A donor in a square quantum well in a strong magnetic field

A unit charge sits at the origin, and the electron is kept to −1 < z < 3 by hard walls, with no image forces. In effective atomic units the nonrelativistic electron has H = ½(p + A)² − 500 − 1/r, with A = 500(−y, x, 0), so B = 1000, and the lowest Landau level is at 0. In the 3D continuum, enclose E, the second level with L_z = −3.

Bounds, including those on constants and percentages, are rounded outwards (lower ones down, upper ones up), as are the least and greatest depths. Gaps and percentages come from the printed numbers.

Binding is measured from the empty well's second level, (1/8)π² ≈ 1.2337006.

The Landau level n costs 1000n. Let Vₙ(z) be the attraction's element between levels 0 and n. A unit charge at the origin has V₀ = √500·[(15 − 18ζ² + 12ζ⁴ − 8ζ⁶)g + 30ζ − 16ζ³ + 8ζ⁵]/48, with ζ = √500·|z| and g = √π exp(ζ²) erfc ζ. That peaks at (5/16)√(500π) ≤ 12.39, where (Vₙ/V₀)² = 1/16, 9/640 and 5/1024 for n = 1, 2, 3, and falls as 1/|z| − 0.004/|z|³. On n ≥ 1, a computed matrix norm gives 1/r ≤ 0.43n√B, so the attraction and E use at most 0.43/√1000 + 1.2338/1000 ≤ 0.015 of those levels' cost. Completing the square on them puts E between the second levels of the 1D wells V₀ and
  W = V₀ + Y/0.985,  Y = Σ Vₙχₙ over all n ≥ 1.
Freezing z gives χₙ = Vₙ/(1000n), and Schur's test allows the smoothed χₙ = (1000n + ½p_z²)⁻¹Vₙ, taken on the whole line. The table's Y is summed from unrounded Vₙ.
z | axial attraction | V₀ | V₁ | V₂ | frozen Y | smoothed Y
0 | ∞ | 12.4 | 3.10 | 1.5 | 0.011 | 0.0095
0.0225 | 44.4 | 11.8 | 2.70 | 1.2 | 0.0082 | 0.0074
0.045 | 22.2 | 10.6 | 1.97 | 0.71 | 0.0042 | 0.0042
0.09 | 11.1 | 8.05 | 0.913 | 0.21 | 8.6e-4 | 9.7e-4
0.18 | 5.56 | 4.99 | 0.234 | 0.024 | 5.5e-5 | 6.2e-5
0.45 | 2.22 | 2.18 | 0.0204 | 4.5e-4 | 4.2e-7 | 4.3e-7
1.8 | 0.556 | 0.555 | 3.41e-4 | 5.0e-7 | 1.2e-10 | 1.2e-10

The nodes of u″ = −q²u, q² = 2(depth + ε), count the levels below ε. Take ε = −0.41 with the frozen W's greatest depth in each step, and ε = 0.02 with V₀'s least. Start from u(−1) = 0, and carry q and u′/u unrounded.
z | greatest | q | final u′/u | least | q | final u′/u
−1 to −0.4 | 2.45 | 2.02 | 0.758 | 0.996 | 1.43 | 1.24
−0.4 to −0.28 | 3.41 | 2.45 | 0.0148 | 2.43 | 2.21 | 0.553
−0.28 to −0.17 | 5.23 | 3.10 | −1.09 | 3.39 | 2.61 | −0.206
−0.17 to −0.09 | 8.06 | 3.91 | −2.59 | 5.21 | 3.23 | −1.08
−0.09 to −0.02 | 12 | 4.81 | −5.26 | 8.04 | 4.01 | −2.43
−0.02 to 0.1 | 12.4 | 4.90 | −30.0 | 7.56 | 3.89 | −6.41
0.1 to 0.4 | 7.59 | 3.79 | 2.37 (after a node) | 2.43 | 2.21 | 6.43 (after a node)
0.4 to 0.6 | 2.45 | 2.02 | 1.01 | 1.64 | 1.82 | 2.44
0.6 to 0.8 | 1.66 | 1.58 | 0.404 | 1.24 | 1.59 | 1.28
0.8 to 0.9 | 1.25 | 1.30 | 0.226 | 1.1 | 1.50 | 0.931
0.9 to 1.1 | 1.11 | 1.18 | −0.0569 | 0.905 | 1.36 | 0.463
1.1 to 1.4 | 0.909 | 0.999 | −0.372 | 0.711 | 1.21 | 0.00398
1.4 to 1.6 | 0.714 | 0.780 | −0.535 | 0.623 | 1.13 | −0.258
1.6 to 2 | 0.626 | 0.657 | −0.911 | 0.498 | 1.02 | −0.782
2 to 3 | 0.5 | 0.424 | −37.2 | 0.333 | 0.840 | 44.7 (after a node)
With 1 and 2 nodes, −0.41 ≤ E ≤ 0.02.

With fine steps, and χ₁ to χ_N smoothed and used in the trial f(z)(|0⟩ + Σχₙ|n⟩):
N | lower | upper | gap/binding | seconds
0 | −0.15327 | −0.15313 | 0.010% | 0.2
1 | −0.153263 | −0.153179 | 0.0061% | 0.2
3 | −0.153263 | −0.153183 | 0.0058% | 0.2
10 | −0.153263 | −0.153183 | 0.0058% | 0.2
Relative gaps use the electron's binding energy at the best upper bound, 1.3868836. The adiabatic approximation, which keeps V₀ alone, has its level between −0.153215 and −0.153137. So the fine steps account for a gap of at most 0.0057%, and that approximation misses at most 0.0091% of the binding.

The adiabatic state has ⟨V₀⟩ ≈ 1.05, ⟨z⟩ ≈ 1.3 and √⟨z²⟩ ≈ 1.46 (uncertified), and rms distance from the axis √(8/1000) ≈ 0.0894.

Varying B:
B | lower | upper
1000 | −0.153263 | −0.153183
3000 | −0.202891 | −0.202807
7000 | −0.230028 | −0.229944
15000 | −0.249014 | −0.248928
30000 | −0.263123 | −0.263036